A one-dimensional mixture of one Bose gas and three Fermi gases with contact repulsion

Spinless particles fill an infinite line, with ħ = 1, total density 1 and pair potentials λc δ(x − x′). We bound the ground-state energy per particle, E, at λ = 0.05, 0.2, 1 and 10.

Species | Density | Mass | c with A | c with B | c with C | c with D
A (boson) | 0.1 | 1 | 2 | 1 | 1 | 0
B (fermion) | 0.3 | 4 | 1 | – | 4 | 2
C (fermion) | 0.5 | 4 | 1 | 4 | – | 2
D (fermion) | 0.1 | 0.5 | 0 | 2 | 2 | –

Bounds on E and e(γ) are rounded outwards (lower ones down, upper ones up). Gaps come from the printed numbers.

A Lieb–Liniger gas of density n, inverse mass μ and coupling g has the energy density μn³e(γ)/2, with γ = g/(μn). Here e rises from γ at weak coupling to π²/3, and is enclosed from its integral equation, at the unrounded γ. The lowest state of any symmetry is bosonic, so this is a lower bound for any set of species that share μ and g. Split H into such pieces, where the μ's of those that hold a species add to at most its 1/mass, and the g's of those that hold a pair to at most its λc. The pieces' energies add to a lower bound. Like fermions never meet, so their coupling counts as ∞.

λ | Piece | n | μ | g | γ | e(γ) ≥ | Energy
0.05 | ABC | 0.9 | 0.016 | 0.05 | 3.47 | 1.468 | 0.00856
0.05 | BCD | 0.9 | 0.03 | 0.1 | 3.70 | 1.521 | 0.01663
0.05 | BC | 0.8 | 0.012 | 0.05 | 5.21 | 1.802 | 0.00554
0.05 | A | 0.1 | 0.984 | 0.05 | 0.508 | 0.3709 | 0.00018
0.05 | B | 0.3 | 0.192 | ∞ | ∞ | 3.289 | 0.00853
0.05 | C | 0.5 | 0.192 | ∞ | ∞ | 3.289 | 0.03947
0.05 | D | 0.1 | 1.97 | ∞ | ∞ | 3.289 | 0.00324
So E ≥ 0.0821.
0.2 | ABC | 0.9 | 0.063 | 0.2 | 3.53 | 1.481 | 0.0340
0.2 | BCD | 0.9 | 0.12 | 0.4 | 3.70 | 1.521 | 0.0665
0.2 | BC | 0.8 | 0.047 | 0.2 | 5.32 | 1.819 | 0.0219
0.2 | A | 0.1 | 0.937 | 0.2 | 2.13 | 1.096 | 0.0005
0.2 | B | 0.3 | 0.02 | ∞ | ∞ | 3.289 | 0.0009
0.2 | C | 0.5 | 0.02 | ∞ | ∞ | 3.289 | 0.0041
0.2 | D | 0.1 | 1.88 | ∞ | ∞ | 3.289 | 0.0031
So E ≥ 0.131.
1 | ABC | 0.9 | 0.075 | 1 | 14.8 | 2.564 | 0.0701
1 | BCD | 0.9 | 0.15 | 2 | 14.8 | 2.564 | 0.1402
1 | BC | 0.8 | 0.0249 | 1 | 50.2 | 3.043 | 0.0194
1 | A | 0.1 | 0.925 | 1 | 10.8 | 2.365 | 0.0011
1 | B | 0.3 | 0.0001 | ∞ | ∞ | 3.289 | 4×10⁻⁶
1 | C | 0.5 | 0.0001 | ∞ | ∞ | 3.289 | 0.00002
1 | D | 0.1 | 1.85 | ∞ | ∞ | 3.289 | 0.0030
So E ≥ 0.233.
10 | ABC | 0.9 | 0.084 | 10 | 132 | 3.192 | 0.0977
10 | BCD | 0.9 | 0.166 | 20 | 134 | 3.193 | 0.1932
10 | A | 0.1 | 0.916 | 10 | 109 | 3.172 | 0.0015
10 | D | 0.1 | 1.834 | ∞ | ∞ | 3.289 | 0.0030
So E ≥ 0.295. Unused coupling: BC 10.

From above, a group of species shares one Lieb–Liniger wavefunction, with μ averaged over its particles and g over its pairs. Groups that overlap are independent, and add the mean field λc n n′ for each two of their species. Separate domains divide the line; n is then the density inside one, and its energy is weighted by its share.

λ | Group | Domain (share) | n | μ | g | γ | e(γ) ≤ | Energy
0.05 | A | 1 (1) | 0.1 | 1 | 0.1 | 1.00 | 0.6393 | 0.00032
0.05 | B | 1 (1) | 0.3 | 0.25 | ∞ | ∞ | 3.290 | 0.01110
0.05 | C | 1 (1) | 0.5 | 0.25 | ∞ | ∞ | 3.290 | 0.05141
0.05 | D | 1 (1) | 0.1 | 2 | ∞ | ∞ | 3.290 | 0.00329
Mean field adds 0.04200, so E ≤ 0.1082.
0.2 | A | 1 (1) | 0.1 | 1 | 0.4 | 4.00 | 1.585 | 0.0008
0.2 | B | 1 (1) | 0.3 | 0.25 | ∞ | ∞ | 3.290 | 0.0111
0.2 | C | 1 (1) | 0.5 | 0.25 | ∞ | ∞ | 3.290 | 0.0514
0.2 | D | 1 (1) | 0.1 | 2 | ∞ | ∞ | 3.290 | 0.0033
Mean field adds 0.1680, so E ≤ 0.235.
1 | A | 1 (0.21) | 10/21 | 1 | 2 | 4.20 | 1.625 | 0.0184
1 | D | 1 (0.21) | 10/21 | 2 | ∞ | ∞ | 3.290 | 0.0746
1 | BC | 2 (0.79) | 80/79 | 0.25 | ∞ | ∞ | 3.290 | 0.3374
So E ≤ 0.431.
10 | A | 1 (0.22) | 5/11 | 1 | 20 | 44.0 | 3.011 | 0.0311
10 | D | 1 (0.22) | 5/11 | 2 | ∞ | ∞ | 3.290 | 0.0680
10 | BC | 2 (0.78) | 40/39 | 0.25 | ∞ | ∞ | 3.290 | 0.3461
So E ≤ 0.446.

Method | λ = 0.05 | λ = 0.2 | λ = 1 | λ = 10
E ≥, pieces of one species (0.03 s per λ) | 0.0661 | 0.066 | 0.067 | 0.067
E ≥, pieces of up to two species (0.07 s) | 0.0782 | 0.114 | 0.178 | 0.211
E ≥, pieces of up to three species (0.09 s) | 0.0821 | 0.131 | 0.233 | 0.295
E ≥, pieces of up to four species (0.09 s) | 0.0821 | 0.131 | 0.233 | 0.295
E ≤, all independent | 0.1082 | 0.235 | 0.908 | 8.468
E ≤, one group | 0.8225 | 0.823 | 0.823 | 0.823
E ≤, all apart | 0.4519 | 0.489 | 0.557 | 0.628
E ≤, best grouping | 0.1082 | 0.235 | 0.431 | 0.446
best gap/upper bound | 24% | 44% | 46% | 34%